The low levels of NeH₁₂²¹⁺ as a centred cuboctahedron

Nucleus 1 (charge 10) is at the origin; nuclei 2–13 (charge 1) are 2 from the origin along the permutations of (±1,±1,0). They are held fixed. An electron in ℝ³, at distances r₁, …, r₁₃ from them, has H = −½Δ − 10/r₁ − 1/r₂ − … − 1/r₁₃ in atomic units. Which levels lie below −10.125, and in what order?

Bounds are rounded outwards (lower ones down, upper ones up). Gaps come from the printed bounds.

The point group Oh makes the sites within {2–13} equivalent. Its 10 symmetry sectors are named here by a function that belongs to each, about the centroid, (s) being the invariant one; (x²−y²) is 2-fold, and (x,y,z), (xy) and (z(x²−y²)) are 3-fold. The second level of (s) is called 2(s). One s orbital on each of the 13 sites spans 2×(s), (x,y,z), (xy), (x²−y²) and (z(x²−y²)).

Charge 10 alone has shells at −50, −25/2 and −50/9, and the others add −6.00 at its site. First-order perturbation theory within each shell is uncertified, and its states needn't resemble the true ones. Matched to each sector's levels by rank, it puts 1(s) near −56.00, 1(x,y,z) near −18.50, 2(s) near −18.50, 1(xy) near −11.57, 2(x,y,z) near −11.52, 1(x²−y²) near −11.51 and 3(s) near −11.50.

By Birman–Schwinger, the levels below −(4.5)²/2 are as many as the eigenvalues above 4.5 of Σ ZᵢPᵢₙ/n, where Zᵢ is site i's charge and Pᵢₙ projects on its shell n of Sturmians (hydrogen orbitals with exponent 4.5) in the inner product of −½Δ + 10.125. Past shell N, replacing 1/n by 0 can only lower that count, and by 1/(N+1) only raise it. The larger count is finite once 22/(N+1) < 4.5, from N = 4 on. Interval arithmetic gives these numbers of levels in each sector, and of states in all:
N | (s) | (x,y,z) | (xy) | (x²−y²) | others | states | time
2 | ≥2 | ≥1 | ≥0 | ≥0 | ≥0 | ≥5 | 20 ms
3 | ≥2 | ≥1 | ≥0 | ≥0 | ≥0 | ≥5 | 10 ms
4 | 2–10 | 1–16 | 0–12 | 0–11 | 0–30 | 5–186 | 60 ms
6 | 2–4 | 1–3 | 0–2 | 0–2 | 0 | 5–23 | 80 ms
8 | 3 | 1–2 | 1 | 1 | 0 | 11–14 | 0.2 s
12 | 3 | 2 | 1 | 1 | 0 | 14 | 1.1 s
So exactly 14 states, not counting spin, lie below −10.125.

Moving the exponent from 4.5 until a count changes encloses each level E.
level | N=4 (0.2 s) | N=8 (0.3 s) | N=15 (6.1 s) | functions | last gap/(−E)
1(s) | [−76.9, −49.9] | [−64.3, −50.0] | [−58.3, −53.1] | 426 | 10%
2(s) | [−27.4, −13.1] | [−21.0, −17.1] | [−19.4, −17.7] | 426 | 10%
3(s) | [−16.6, −7.6] | [−12.7, −10.6] | [−11.95, −11.24] | 426 | 6%
1(x,y,z) | [−27.4, −12.7] | [−20.4, −15.6] | [−18.71, −18.09] | 1088 | 3%
2(x,y,z) | [−16.6, −7.7] | [−12.6, −9.9] | [−11.7, −11.3] | 1088 | 4%
1(xy) | [−16.5, −7.1] | [−12.0, −10.3] | [−11.589, −11.527] | 1016 | 0.5%
1(x²−y²) | [−16.5, −7.1] | [−12.0, −10.2] | [−11.534, −11.470] | 746 | 0.6%
Of 17 pairs of levels in different sectors, these columns order 4, 10 and 10. N = 15 proves 1(s) < (2(s), 1(x,y,z), overlapping) < (3(s), 2(x,y,z), 1(xy), 1(x²−y²), not fully ordered).

The counts are also what Lehmann's method needs. If (H−λ)(H+10.125) is negative on the span of m independent trial functions of a sector, the top m of its counted levels lie above λ. With Ritz's upper bounds, even-tempered s, p, d and f Gaussians of that symmetry give
1(s) in [−56.0014, −55.9999], 2(s) in [−18.5017, −18.4998] and 3(s) in [−11.5383, −11.5341] (109 functions, 44 s);
1(x,y,z) in [−18.50070, −18.49990] and 2(x,y,z) in [−11.5466, −11.5429] (158 functions, 342 s);
1(xy) in [−11.5763, −11.5741] (129 functions, 310 s);
1(x²−y²) in [−11.5227, −11.5186] (116 functions, 294 s).
Taking the better of each pair of bounds, 1(s) < (2(s), 1(x,y,z), overlapping) < 1(xy) < 2(x,y,z) < 3(s) < 1(x²−y²).

The first-order estimate wrongly puts 1(x²−y²) below 3(s).

With all lengths times 0.5, N = 15 gives 1(s) in [−62.8, −60.9], 2(s) in [−24.75, −24.09], 1(x,y,z) in [−24.497, −24.414], 1(xy) in [−16.9351, −16.9266], 2(x,y,z) in [−16.03, −15.91], 3(s) in [−15.81, −15.19] and 1(x²−y²) in [−16.6087, −16.6010]. So on the way 2(x,y,z) crosses 1(x²−y²) and 3(s) crosses 1(x²−y²).